A sum of squares for the XXZ model on an open chain of three sites

Each site has a spin ½ with Pauli matrices X, Y, Z, and a string is a product of these. Enclose the lowest eigenvalue E₀ of
  (a) H = 4X₁X₂ + 4Y₁Y₂ + 4X₂X₃ + 4Y₂Y₃ + Z₁Z₂ + Z₂Z₃
  (b) H = 2X₁X₂ + 2Y₁Y₂ + 4X₂X₃ + 4Y₂Y₃ − 2Z₁Z₂ − 3Z₂Z₃

Bounds are rounded outwards (lower ones down, upper ones up). Percentages come from the rounded numbers as printed.

(a) Giving each term its own lowest eigenvalue, E₀ ≥ −18. The aim is to write the energy as a constant plus squares A†A, whose means cannot be negative. H is unchanged by the site permutation (1 3). Average the ground state over the group that this generates, and write ≃ between operators that then have equal means. Then H ≃ 8X₁X₂ + 8Y₁Y₂ + 2Z₁Z₂. In A†A, two strings with real coefficients leave a cross term only if they commute, and a relative factor i reverses that. Take
  A₁ = X₂X₃ − 4Z₁Z₂ − 6iZ₁Y₂X₃ − 4X₁X₃
    A₁†A₁ = 69 + 12Z₁Z₂ − 8X₁X₂ + 48X₂X₃ + 48Y₁Y₂ ≃ 69 + 12Z₁Z₂ + 40X₁X₂ + 48Y₁Y₂
Let W = A₁†A₁, and compare it with the energy term by term:
operator | coefficient in W | in 6H
X₁X₂ | 40 | 48
Y₁Y₂ | 48 | 48
Z₁Z₂ | 12 | 12
1 | 69 | 0
So 6H ≃ W − 69 + 8X₁X₂. As ⟨W⟩ ≥ 0 and no string's mean exceeds 1 in size, E₀ ≥ (−69 − 8)/6 = −77/6 ≥ −12.8334.

For an upper bound, take the state (unnormalized, with Z = 1 on ↑):
  2|↑↓↓⟩ − 3|↓↑↓⟩ + 2|↓↓↑⟩ on sites 1, 2 and 3, with ⟨X₁X₂⟩ = ⟨Y₁Y₂⟩ = ⟨X₂X₃⟩ = ⟨Y₂Y₃⟩ = −12/17, ⟨Z₁Z₂⟩ = ⟨Z₂Z₃⟩ = −9/17
This gives ⟨H⟩ = 4·(−12/17) + 4·(−12/17) + 4·(−12/17) + 4·(−12/17) − 9/17 − 9/17 = −210/17 ≤ −12.3529.

Hence −12.8334 ≤ E₀ ≤ −12.3529, a gap of 3.9% of the trial energy's depth below the spectrum's mean (at 0). Numerically (uncertified) E₀ ≈ −12.3578, so the lower bound has 99% of the slack.

(b) Term by term, E₀ ≥ −17. Take
  A₁ = 5X₁X₂ + 2Y₁Y₂ − 4X₂X₃ − 10Z₁Z₂ + 4Z₂Z₃ − 2iY₁Z₂X₃ − 7iZ₁Y₂X₃ − 2iY₁X₂Z₃ + 6iX₁Y₂Z₃ + 5iZ₁X₂Y₃ + 3X₁X₃
    A₁†A₁ = 288 − 88Z₁Z₂ + 8X₁X₃ + 90Y₁Y₂ + 4Z₁Z₃ − 138Z₂Z₃ − 2Y₁Y₃ + 178X₂X₃ + 92X₁X₂ + 176Y₂Y₃
Let W = A₁†A₁:
operator | in W | in 45H
X₁X₂ | 92 | 90
Y₁Y₂ | 90 | 90
X₂X₃ | 178 | 180
Y₂Y₃ | 176 | 180
Z₁Z₂ | −88 | −90
Z₂Z₃ | −138 | −135
X₁X₃ | 8 | 0
Z₁Z₃ | 4 | 0
Y₁Y₃ | −2 | 0
1 | 288 | 0
So 45H = W − 288 − 2X₁X₂ + 2X₂X₃ + 4Y₂Y₃ − 2Z₁Z₂ + 3Z₂Z₃ − 8X₁X₃ − 4Z₁Z₃ + 2Y₁Y₃. Thus E₀ ≥ (−288 − 2 − 2 − 4 − 2 − 3 − 8 − 4 − 2)/45 = −7.

For an upper bound, take the state:
  3|↑↓↓⟩ − 4|↓↑↓⟩ + 4|↓↓↑⟩ on sites 1, 2 and 3, with ⟨X₁X₂⟩ = ⟨Y₁Y₂⟩ = −24/41, ⟨Z₁Z₂⟩ = −9/41, ⟨X₂X₃⟩ = ⟨Y₂Y₃⟩ = −32/41, ⟨Z₂Z₃⟩ = −23/41
This gives ⟨H⟩ = 2·(−24/41) + 2·(−24/41) + 4·(−32/41) + 4·(−32/41) − 2·(−9/41) − 3·(−23/41) = −265/41 ≤ −6.4634.

Hence −7 ≤ E₀ ≤ −6.4634, a gap of 8.3% of the trial energy's depth below the spectrum's mean (at 0). Numerically E₀ ≈ −6.4785, so the lower bound has 97% of the slack.